Local energies of the spin-½ XY bond-alternating chain

Each cell n ∈ ℤ has spins aₙ and bₙ of length ½ (ħ = 1), and

H = Σₙ [−aˣₙbˣₙ − 0.5 aʸₙbʸₙ + 1.5 bˣₙaˣₙ₊₁ + 0.75 bʸₙaʸₙ₊₁].

Bound the ground-state energy per cell, e, by Barta's inequality with Jastrow functions.

Bounds are rounded outwards (lower ones down, upper ones and ⟨H⟩ up). Gaps come from the printed bounds.

Turning a₁, b₁, a₃, b₃, … by π about z leaves no positive off-diagonal element. The ground state is then nonnegative, so for any ψ > 0, e is an average of the local energy Hψ/ψ per cell over configurations, and at least its minimum. A pattern lists the sites in the order a₁, b₁, a₂, … and repeats.

For ψ = 1 the local energy is −0.3125 on ↑↑, −0.9375 on ↑↓, −0.625 on ↑↑↑↓, −0.6875 on ↑↑↓↓, −35/48 on ↑↑↑↓↑↓ and −37/48 on ↑↑↓↑↓↓, and a search of all patterns finds nothing lower than −0.9375.

For ψ = Πₙ u^(2 aᶻₙbᶻₙ) v^(2 bᶻₙaᶻₙ₊₁), lowering aᶻₙ and lowering bᶻₙ multiplies ψ by v^(−2bᶻₙ₋₁ − 2aᶻₙ₊₁); lowering aᶻₙ and raising bᶻₙ, by v^(−2bᶻₙ₋₁ + 2aᶻₙ₊₁); lowering bᶻₙ and lowering aᶻₙ₊₁, by u^(−2aᶻₙ − 2bᶻₙ₊₁); lowering bᶻₙ and raising aᶻₙ₊₁, by u^(−2aᶻₙ + 2bᶻₙ₊₁) (with the values before the move).

pattern | local energy | at u = 13/14, v = 13/16
↑↑ | −0.1875u⁻² − 0.125v⁻² | −0.4068
↑↓ | −0.375v² − 0.5625u² | −0.7326
↑↑↑↓ | −0.625 | −0.6250
↑↑↓↓ | −0.5625u⁻² − 0.125v² | −0.7349
↑↓↓↑ | −0.375v⁻² − 0.1875u² | −0.7297
↑↑↓↑↓↓ | −0.375 − 0.1875u⁻² − (5/24)v² | −0.7300

Each piece of the local energy depends on at most four consecutive spins, so a configuration is a path through overlapping words, and the lowest is a cycle. The table shows a few, including the lowest from a search of them all, the pattern ↑↑↓↓, so e ≥ −0.7349.

A matrix-product state of bond dimension 32 gives e ≤ −0.6721. Each row below optimizes one factor for every product of z components of its type and of even degree. Distances count places in the order above. The factors printed above were simplified, so a row of the same type can do better. A gap is the distance to −0.6721 as a fraction of |e| ≈ 0.6721.

products | factors | e ≥ | gap | some lowest patterns | ⟨H⟩ in ψ | time
pairs, distance ≤ 1 | 2 | −0.733 | 9.1% | ↑↓, ↓↑, ↑↑↓↓ | −0.659 | 0.01 s
pairs, distance ≤ 2 | 4 | −0.711 | 5.8% | ↑↓, ↓↑, ↑↑↓↓ | −0.6697 | 0.02 s
pairs, distance ≤ 3 | 6 | −0.698 | 3.9% | ↑↑, ↑↓, ↓↑ | −0.6702 | 0.01 s
pairs, distance ≤ 4 | 8 | −0.697 | 3.7% | ↑↑, ↑↓, ↓↑ | −0.6699 | 0.02 s
pairs, distance ≤ 5 | 10 | −0.696 | 3.6% | ↑↑, ↑↓, ↓↑ | −0.6697 | 0.05 s
pairs, distance ≤ 6 | 12 | −0.696 | 3.6% | ↑↑, ↑↓, ↓↑ | not computed | 0.2 s
degree ≤ 4, distance ≤ 3 | 8 | −0.689 | 2.5% | ↑↑, ↑↓, ↓↑ | −0.6710 | 0.02 s
degree ≤ 4, distance ≤ 4 | 16 | −0.684 | 1.8% | ↑↓, ↓↑, ↑↑↑↓↓↓ | −0.67168 | 0.1 s

So local energies and that state give −0.684 ≤ e ≤ −0.6721. The lower bound comes from the optimized factors of the row “degree ≤ 4, distance ≤ 4”, by a separate certificate that is not printed. For comparison, locally translation-invariant density matrices on eight spins give e ≥ −0.6769 (0.7 s), a gap of 0.0048, which is 2.5 times narrower than the 0.0119 of local energies. Altogether, with those density matrices, −0.6769 ≤ e ≤ −0.6721.